Ising three-leg ladder, with J₁, J₂, J₃, J₄, J₅ and h

Each cell of an infinite three-leg ladder has spins a, b and c, each ±1. A prime marks a spin of the previous cell. The energy is the sum over cells of w = J₁(ab + bc) + J₂(aa′ + cc′) + J₃bb′ + J₄(ba′ + cb′) + J₅(aba′b′ + bcb′c′) − h(a + b + c). Bound the least energy per cell, E₀, over all sequences, for (J₁, J₂, J₃, J₄, J₅, h) = (−2, 1, 1, −2, 2, 1), (9, 5, 6, 6, −4, 1) and (2, 2, 1, 3, 1, 4).

A sequence is a walk v → v′ on 8 states, the last cell, and w(x) is the cost of appending x. For any function u, u(v′) − u(v) telescopes, so E₀ ≥ min [w + u(v′) − u(v)] over all steps. Any cycle's mean cost is an upper bound, and the best u reaches the minimum mean cycle.

For (−2, 1, 1, −2, 2, 1), no step is cheaper than appending +++ to −+−, so E₀ ≥ −4 − 2 + 1 − 4 − 3 = −12. Let fₖ(v) = min [w + fₖ₋₁(v′)], with f₀ = 0, be the least cost of k steps from v.

v | w(+++) | w(++−) | w(+−+) | w(+−−) | w(−++) | w(−+−) | w(−−+) | w(−−−) | f₁ | f₂ | f₃ | f₄
+++ | −4 | 0 | 0 | 4 | −4 | 0 | 0 | 4 | −4 | −12 | −18 | −26
++− | −10 | 6 | 2 | 2 | −10 | 6 | 2 | 2 | −10 | −16 | −24 | −32
+−+ | −10 | −6 | 14 | 2 | −2 | 2 | 6 | −6 | −10 | −16 | −22 | −30
+−− | −8 | −8 | 8 | 8 | 0 | 0 | 0 | 0 | −8 | −18 | −24 | −32
−++ | −6 | −2 | −2 | 2 | 6 | 10 | −6 | −2 | −6 | −14 | −22 | −32
−+− | −12 | 4 | 0 | 0 | 0 | 16 | −4 | −4 | −12 | −16 | −24 | −30
−−+ | −4 | 0 | 4 | −8 | 0 | 4 | 8 | −4 | −8 | −16 | −26 | −32
−−− | −2 | −2 | −2 | −2 | 2 | 2 | 2 | 2 | −2 | −12 | −20 | −26

Cutting the walk into free pieces of k steps gives E₀ ≥ min fₖ/k = −12, −9, −26/3, −8. Karp's algorithm finds the cycle (++− −++ −−+ +−−), which gives E₀ ≤ −8, leaving gaps of 17%, 4.2%, 2.8%, 0. Gaps are relative to the full range of the energy per cell, from the minimum to the maximum mean cycle, 24. Take u = min [fₖ + 8k] over k = 0 to 4. Then no excess Δ = w + u(v′) − u(v) + 8 is negative:

v | u | Δ(+++) | Δ(++−) | Δ(+−+) | Δ(+−−) | Δ(−++) | Δ(−+−) | Δ(−−+) | Δ(−−−)
+++ | 0 | 4 | 6 | 6 | 10 | 4 | 4 | 6 | 12
++− | −2 | 0 | 14 | 10 | 10 | 0 | 12 | 10 | 12
+−+ | −2 | 0 | 2 | 22 | 10 | 8 | 8 | 14 | 4
+−− | −2 | 2 | 0 | 16 | 16 | 10 | 6 | 8 | 10
−++ | 0 | 2 | 4 | 4 | 8 | 14 | 14 | 0 | 6
−+− | −4 | 0 | 14 | 10 | 10 | 12 | 24 | 6 | 8
−−+ | −2 | 6 | 8 | 12 | 0 | 10 | 10 | 16 | 6
−−− | 0 | 6 | 4 | 4 | 4 | 10 | 6 | 8 | 10

Δ vanishes along +−− → ++− → −++ → −−+ → +−−, which repeats (++− −++ −−+ +−−), so E₀ = 2J₄ − 2J₅ = −8. No other cycle ties. A cheapest fault, …(++− −++ −−+ +−−) ++− +++ −++ −−+ +−− (++− −++ −−+ +−−)…, pays 4 on +++ → −++. Now vary h ≥ 0 alone. As E₀ is concave, certificates at the crossings and limits (not shown) prove the whole table.

a ground state | E₀ | range
(++− −++ −−+ +−−) | −8 | 0 ≤ h ≤ 7/3
(+++) | −1 − 3h | h ≥ 7/3

For (9, 5, 6, 6, −4, 1), no step is cheaper than appending +−+ to −+−, so E₀ ≥ −18 − 10 − 6 + 12 − 8 − 1 = −31.

v | w(+++) | w(++−) | w(+−+) | w(+−−) | w(−++) | w(−+−) | w(−−+) | w(−−−) | f₁ | f₂ | f₃ | f₄
+++ | 35 | 5 | −7 | −17 | 17 | −13 | −5 | −15 | −17 | −44 | −73 | −104
++− | 33 | 7 | −25 | 1 | 15 | −11 | −23 | 3 | −25 | −54 | −85 | −114
+−+ | 27 | 5 | −23 | 7 | −7 | −29 | −5 | 25 | −29 | −60 | −89 | −120
+−− | 9 | 23 | −25 | 9 | −25 | −11 | −7 | 27 | −25 | −54 | −85 | −114
−++ | 21 | −9 | −13 | −23 | 7 | −23 | 25 | 15 | −23 | −54 | −83 | −114
−+− | 19 | −7 | −31 | −5 | 5 | −21 | 7 | 33 | −31 | −60 | −91 | −120
−−+ | −3 | −25 | −13 | 17 | −1 | −23 | 9 | 39 | −25 | −54 | −83 | −114
−−− | −21 | −7 | −15 | 19 | −19 | −5 | 7 | 41 | −21 | −44 | −75 | −104

So E₀ ≥ min fₖ/k = −31, −30, −91/3, −30. Karp's algorithm finds the cycle (+−+ −+−), which gives E₀ ≤ −30, leaving gaps of 1.4%, 0, 0.47%, 0. Gaps are relative to the full range, 71. Take u = min [fₖ + 30k] over k = 0 to 4. Then no excess Δ = w + u(v′) − u(v) + 30 is negative:

v | u | Δ(+++) | Δ(++−) | Δ(+−+) | Δ(+−−) | Δ(−++) | Δ(−+−) | Δ(−−+) | Δ(−−−)
+++ | 0 | 65 | 35 | 23 | 13 | 47 | 16 | 25 | 15
++− | 0 | 63 | 37 | 5 | 31 | 45 | 18 | 7 | 33
+−+ | 0 | 57 | 35 | 7 | 37 | 23 | 0 | 25 | 55
+−− | 0 | 39 | 53 | 5 | 39 | 5 | 18 | 23 | 57
−++ | 0 | 51 | 21 | 17 | 7 | 37 | 6 | 55 | 45
−+− | −1 | 50 | 24 | 0 | 26 | 36 | 9 | 38 | 64
−−+ | 0 | 27 | 5 | 17 | 47 | 29 | 6 | 39 | 69
−−− | 0 | 9 | 23 | 15 | 49 | 11 | 24 | 37 | 71

Δ vanishes along −+− → +−+ → −+−, which repeats (+−+ −+−), so E₀ = 2J₄ + 2J₅ − 2J₁ − 2J₂ − J₃ = −30. No other cycle ties. A cheapest fault, …(+−+ −+−) +−+ +−+ −+− (+−+ −+−)…, pays 7 on +−+ → +−+. Now vary h ≥ 0 alone.

a ground state | E₀ | range
(+−+ −+−) | −30 | 0 ≤ h ≤ 8
(+−+) | −22 − h | 8 ≤ h ≤ 30
(+++) | 38 − 3h | h ≥ 30

For (2, 2, 1, 3, 1, 4), no step is cheaper than appending +++ to −−−, so E₀ ≥ 4 − 4 − 1 − 6 + 2 − 12 = −17.

v | w(+++) | w(++−) | w(+−+) | w(+−−) | w(−++) | w(−+−) | w(−−+) | w(−−−) | f₁ | f₂ | f₃ | f₄
+++ | 5 | −3 | −7 | −3 | 3 | −5 | 3 | 7 | −7 | −18 | −27 | −36
++− | −1 | 3 | −9 | −1 | −3 | 1 | 1 | 9 | −9 | −18 | −29 | −38
+−+ | −7 | 1 | −7 | 5 | −5 | 3 | −1 | 11 | −7 | −20 | −29 | −38
+−− | −9 | 3 | −13 | 11 | −7 | 5 | −7 | 17 | −13 | −22 | −33 | −42
−++ | −7 | −15 | −3 | 1 | 3 | −5 | 11 | 15 | −15 | −24 | −33 | −44
−+− | −13 | −9 | −5 | 3 | −3 | 1 | 9 | 17 | −13 | −20 | −31 | −40
−−+ | −15 | −7 | −7 | 5 | −9 | −1 | 11 | 23 | −15 | −24 | −33 | −42
−−− | −17 | −5 | −13 | 11 | −11 | 1 | 5 | 29 | −17 | −26 | −35 | −44

So E₀ ≥ min fₖ/k = −17, −13, −35/3, −11. Karp's algorithm finds the cycle (++− +−+ −++), which gives E₀ ≤ −29/3, leaving gaps of 19%, 8.6%, 5.2%, 3.4%. Gaps are relative to the full range, 116/3. Take u = min [fₖ + (29/3)k] over k = 0 to 4. Then no excess Δ = w + u(v′) − u(v) + 29/3 is negative:

v | u | Δ(+++) | Δ(++−) | Δ(+−+) | Δ(+−−) | Δ(−++) | Δ(−+−) | Δ(−−+) | Δ(−−−)
+++ | 0 | 44/3 | 20/3 | 2 | 8/3 | 22/3 | 4/3 | 22/3 | 28/3
++− | 0 | 26/3 | 38/3 | 0 | 14/3 | 4/3 | 22/3 | 16/3 | 34/3
+−+ | −2/3 | 10/3 | 34/3 | 8/3 | 34/3 | 0 | 10 | 4 | 14
+−− | −4 | 14/3 | 50/3 | 0 | 62/3 | 4/3 | 46/3 | 4/3 | 70/3
−++ | −16/3 | 8 | 0 | 34/3 | 12 | 38/3 | 20/3 | 62/3 | 68/3
−+− | −10/3 | 0 | 4 | 22/3 | 12 | 14/3 | 32/3 | 50/3 | 68/3
−−+ | −16/3 | 0 | 8 | 22/3 | 16 | 2/3 | 32/3 | 62/3 | 92/3
−−− | −22/3 | 0 | 12 | 10/3 | 24 | 2/3 | 44/3 | 50/3 | 116/3

Δ vanishes along −++ → ++− → +−+ → −++, which repeats (++− +−+ −++), so E₀ = (−2J₁ − 2J₂ − J₃ − 2J₄ − 2J₅ − 3h)/3 = −29/3. No other cycle ties. A cheapest fault, …(++− +−+ −++) ++− −++ (++− +−+ −++)…, pays 4/3 on ++− → −++. Now vary h ≥ 0 alone.

a ground state | E₀ | range
(++− +−− −−+ −++) | −8 | 0 ≤ h ≤ 7/3
(++− +−+ −++) | (−17 − 3h)/3 | 7/3 ≤ h ≤ 20/3
(+++ +−+) | 1 − 2h | 20/3 ≤ h ≤ 16
(+++) | 17 − 3h | h ≥ 16